A particle in a convex octagon

The vertices are A(0, 0), B(7, 0), C(8, 2), D(9, 6), E(9, 7), F(4, 8), G(1, 8) and H(0, 1). Bound the lowest eigenvalue λ of the continuum −∇² with hard walls.

Bounds are rounded outwards (lower ones down, upper ones up), and mean energies are rounded up. Gaps and errors come from the printed bounds.

Each side has a linear function d that vanishes on it, and a point's distance from it is d/|∇d|.

side | function | length | value at (4, 4) | length/distance
AB | d₁ = y | 7 | 4 | 7/4
BC | d₂ = y + 14 − 2x | √5 | 10 | 1/2
CD | d₃ = y + 30 − 4x | √17 | 18 | 17/18
DE | d₄ = 9 − x | 1 | 5 | 1/5
EF | d₅ = 44 − x − 5y | √26 | 20 | 13/10
FG | d₆ = 8 − y | 3 | 4 | 3/4
GH | d₇ = 7x + 1 − y | 5√2 | 25 | 2
HA | d₈ = x | 1 | 4 | 1/4

The area is S = 61, the perimeter P = 30.529, and the last column adds up to Q = 7.6944. As 36d₁ + 7d₅ + d₇ = 309, the inradius is R ≤ 309/(36 + 7√26 + 5√2) ≤ 3.924. With j = 2.4048255… the first zero of J₀, the classical inequalities for convex regions give:

name | inequality | bound
Hersch | λ ≥ (π/2R)² | 0.1602
Makai | λ ≥ (πP/4S)² | 0.1545
Faber–Krahn | λ ≥ πj²/S | 0.2978
Pólya–Szegő | λ ≤ j²Q/2S | 0.3648
Pólya | λ ≤ (πP/2S)² | 0.6181

Next, |∇ψ|² = (∂yψ)² + (∂xψ)². The longest chords in these directions are 8×(0, 1) (between G and (1, 0)) and (58/7)×(1, 0) (between D and (5/7, 6)). On a chord t×v, the squared derivative along v costs at least π²/t², so λ ≥ π²(1/64 + 49/3364) ≥ 0.2979.

Barta's bound is the infimum of −∇²φ/φ for a positive φ. With φ = d₁^0.9 d₂^0.1 d₃^0.7 d₄^0.3 d₅^0.4 d₆^0.6 d₇^0.9 d₈^0.1 that ratio is

0.09/d₁² + 0.45/d₂² + 3.57/d₃² + 0.21/d₄² + 6.24/d₅² + 0.24/d₆² + 4.5/d₇² + 0.09/d₈² − 0.18/(d₁d₂) − 1.26/(d₁d₃) + 3.6/(d₁d₅) + 1.08/(d₁d₆) + 1.62/(d₁d₇) − 1.26/(d₂d₃) − 0.12/(d₂d₄) + 0.24/(d₂d₅) + 0.12/(d₂d₆) + 2.7/(d₂d₇) + 0.04/(d₂d₈) − 1.68/(d₃d₄) + 0.56/(d₃d₅) + 0.84/(d₃d₆) + 36.54/(d₃d₇) + 0.56/(d₃d₈) − 0.24/(d₄d₅) + 3.78/(d₄d₇) + 0.06/(d₄d₈) − 2.4/(d₅d₆) + 1.44/(d₅d₇) + 0.08/(d₅d₈) − 1.08/(d₆d₇) − 1.26/(d₇d₈).

Exact Bernstein coefficients on 14 triangles show it to be at least 0.245. At (4.8, 3.9), where d = (3.9, 8.3, 14.7, 4.2, 19.7, 4.1, 30.7, 4.8), it is 0.2465. This bound is below Faber–Krahn's.

Crouzeix–Raviart elements prove λ₂ ≥ 0.765, so Temple's bound is mean − variance/(0.765 − mean). The trial states are d₁d₂d₃d₄d₅d₆d₇d₈ times a polynomial. The mean energy and variance below belong to the polynomial that is best for Temple, and Rayleigh's upper bound has its own.

degree | terms | mean | variance | Temple | Rayleigh | gap/Rayleigh | time
0 | 1 | 0.4036 | 0.12433 | 0.0595 | 0.4036 | 85% | 10 ms
1 | 3 | 0.3815 | 0.1043 | 0.1095 | 0.3767 | 71% | 10 ms
2 | 6 | 0.3747 | 0.0923 | 0.1382 | 0.3455 | 60% | 10 ms
4 | 15 | 0.3745 | 0.0819 | 0.1647 | 0.3305 | 50% | 20 ms
6 | 28 | 0.3728 | 0.07184 | 0.1896 | 0.3249 | 42% | 30 ms
8 | 45 | 0.37356 | 0.0636 | 0.2110 | 0.3226 | 35% | 50 ms

Lehmann–Goerisch with 1131 quintic finite-element functions gives 0.3205528 ≤ λ ≤ 0.3205530. Measured from the latter, Temple's error at degree 8 is about 54 times Rayleigh's. At H, with 171.9°, ψ grows as r^1.05, but these polynomials as r².